Consistent marginals for the spin-1 XYZ chain with biquadratic exchange

Each site n ∈ ℤ has a spin Sₙ of length 1 (ħ = 1), and

H = Σₙ [−SˣₙSˣₙ₊₁ − 0.75 SʸₙSʸₙ₊₁ − 0.4 SᶻₙSᶻₙ₊₁ − (Sₙ·Sₙ₊₁)²].

Bound the ground-state energy per site, e, by requiring a cluster's density matrix to look translation invariant.

Gaps and percentages come from the printed, rounded numbers, unless stated otherwise.

On S₁S₂S₃, sharing each term equally among its copies gives

K = −(1/2) [Sˣ₁Sˣ₂ + Sˣ₂Sˣ₃ + (S₁·S₂)² + (S₂·S₃)²] − (3/8) (Sʸ₁Sʸ₂ + Sʸ₂Sʸ₃) − (1/5) (Sᶻ₁Sᶻ₂ + Sᶻ₂Sᶻ₃),

whose translates add up to H. The sectors of K begin at −2.29814 for even parity of the number of steps down from all spins up and −2.202 for odd. So e ≥ −2.2982 (bounds are verified and rounded outwards). Averaged over translations, the true state has the same reduced density matrix (marginal) on S₁S₂ and S₂S₃, and minimizing ⟨K⟩ under that condition raises the bound to −2.2822. To see what matters, each row below requires one more operator to have the same mean on all its copies in the cluster. Each was picked for its gain and simplicity, from up to 13 tried at that step.

operator | copies' means in the previous optimal density matrix | e ≥ | part of the full gain so far
(Sˣₙ)² | 0.17, 0.29, 0.17 | −2.2849 | 83%
(Sᶻₙ)² | 0.966, 0.953, 0.966 | −2.28231 | 99%

The multipliers of these conditions add terms that cancel between translates. Rounded, they give the certificate

K′ = −0.5 Sˣ₁Sˣ₂ − 0.5 Sˣ₂Sˣ₃ − 0.375 Sʸ₁Sʸ₂ − 0.375 Sʸ₂Sʸ₃ − 0.2 Sᶻ₁Sᶻ₂ − 0.2 Sᶻ₂Sᶻ₃ − 0.5 (S₁·S₂)² − 0.5 (S₂·S₃)² − 0.05 (Sˣ₁)² + 0.1 (Sˣ₂)² − 0.05 (Sˣ₃)² + 0.15 (Sᶻ₁)² − 0.3 (Sᶻ₂)² + 0.15 (Sᶻ₃)².

The sectors of K′ begin at −2.28244 for even parity and −2.275 for odd. So e ≥ −2.2825. The last row's −2.28231 uses the multipliers before rounding, and the full −2.2822 uses all the conditions, in separate certificates.

On S₁…S₅, equal shares give −2.2641, and equal marginals on S₁…S₄ and S₂…S₅ give −2.2306.

operator | copies' means in the previous optimal density matrix | e ≥ | part of the full gain so far | lost if only this row is dropped (from unrounded values)
(Sₙ·Sₙ₊₁)² | 3.02, 2.44, 2.44, 3.02 | −2.2479 | 48% | 11%
(Sˣₙ)² | 0.18, 0.29, 0.27, 0.29, 0.18 | −2.2405 | 70% | 18%
SᶻₙSᶻₙ₊₁ | −0.54, −0.41, −0.41, −0.54 | −2.2351 | 87% | 8%
(Sᶻₙ)² | 0.978, 0.965, 0.961, 0.965, 0.978 | −2.2335 | 91% | 5%

Rounded, the multipliers of these conditions give

K″ = −0.25 Sˣ₁Sˣ₂ − 0.25 Sˣ₂Sˣ₃ − 0.25 Sˣ₃Sˣ₄ − 0.25 Sˣ₄Sˣ₅ − 0.19 Sʸ₁Sʸ₂ − 0.185 Sʸ₂Sʸ₃ − 0.185 Sʸ₃Sʸ₄ − 0.19 Sʸ₄Sʸ₅ − 0.135 Sᶻ₁Sᶻ₂ − 0.065 Sᶻ₂Sᶻ₃ − 0.065 Sᶻ₃Sᶻ₄ − 0.135 Sᶻ₄Sᶻ₅ − 0.23 (S₁·S₂)² − 0.27 (S₂·S₃)² − 0.27 (S₃·S₄)² − 0.23 (S₄·S₅)² − 0.035 (Sˣ₁)² + 0.035 (Sˣ₂)² + 0.035 (Sˣ₄)² − 0.035 (Sˣ₅)² + 0.075 (Sᶻ₁)² − 0.025 (Sᶻ₂)² − 0.1 (Sᶻ₃)² − 0.025 (Sᶻ₄)² + 0.075 (Sᶻ₅)².

The sectors of K″ begin at −2.23352 for even parity and −2.232 for odd. So e ≥ −2.2336. The last row's −2.2335 uses the multipliers before rounding, and the full −2.2306 uses all the conditions, in separate certificates.

Matrix-product states of bond dimension χ give e ≤ −2.164 (χ = 2), −2.198 (χ = 4) and −2.202 (χ = 8 to 32). The best product state found has −2.000, so the correlation energy is about 0.202. The table's three lower bounds impose no condition, equal means for the terms of H, and equal marginals. The gap from the third to −2.202 is given relative to the correlation energy.

cluster | states | no condition | terms of H | marginals | gap | time
S₁S₂ | 9 | −2.65 | −2.65 | −2.65 | 222% | 0.3 s
S₁S₂S₃ | 27 | −2.2982 | −2.2982 | −2.2822 | 40% | 0.03 s
S₁…S₄ | 81 | −2.332 | −2.282 | −2.280 | 39% | 0.07 s
S₁…S₅ | 243 | −2.2641 | −2.2401 | −2.2306 | 14% | 2 s

Hence −2.2306 ≤ e ≤ −2.202. The lower bound comes from the marginals on S₁…S₅, by a separate certificate that is not printed. On S₁…S₅, operators outside H close 25% of the gap left at −2.2401.

uncertified mean | optimum on 3 spins | on 5 | trial state
SˣₙSˣₙ₊₁ | −0.126 | −0.095 | −0.071
SʸₙSʸₙ₊₁ | −0.161 | −0.136 | −0.174
SᶻₙSᶻₙ₊₁ | −0.501 | −0.456 | −0.415
(Sₙ·Sₙ₊₁)² | 2.730 | 2.610 | 2.570
(Sˣₙ)² | 0.451 | 0.429 | 0.237
(Sᶻₙ)² | 0.959 | 0.965 | 0.966

The optimum has entropy 1.03 bits on S₁S₂S₃ but 1.41 on S₁S₂, a drop that no translation-invariant state can have. On S₁…S₅ the drop is 0.39 bits.

With coefficient g on O = (Sₙ·Sₙ₊₁)², equal marginals within S₁…S₄ and freshly optimized trial states with χ ≤ 16 give:

g | e ≥ | e ≤ | product state | gap | ⟨O⟩ at the optimum | in the trial state
−0.25 | −1.2677 | −1.2638 | −1.2500 | 28% | 1.003 | 1.002
−0.5 | −1.5188 | −1.5146 | −1.5000 | 29% | 1.008 | 1.005
−1 | −2.280 | −2.202 | −2.000 | 39% | 2.724 | 2.570
−1.5 | −3.704 | −3.533 | −3.000 | 32% | 2.914 | 2.714
−2 | −5.174 | −4.900 | −4.000 | 30% | 2.958 | 2.752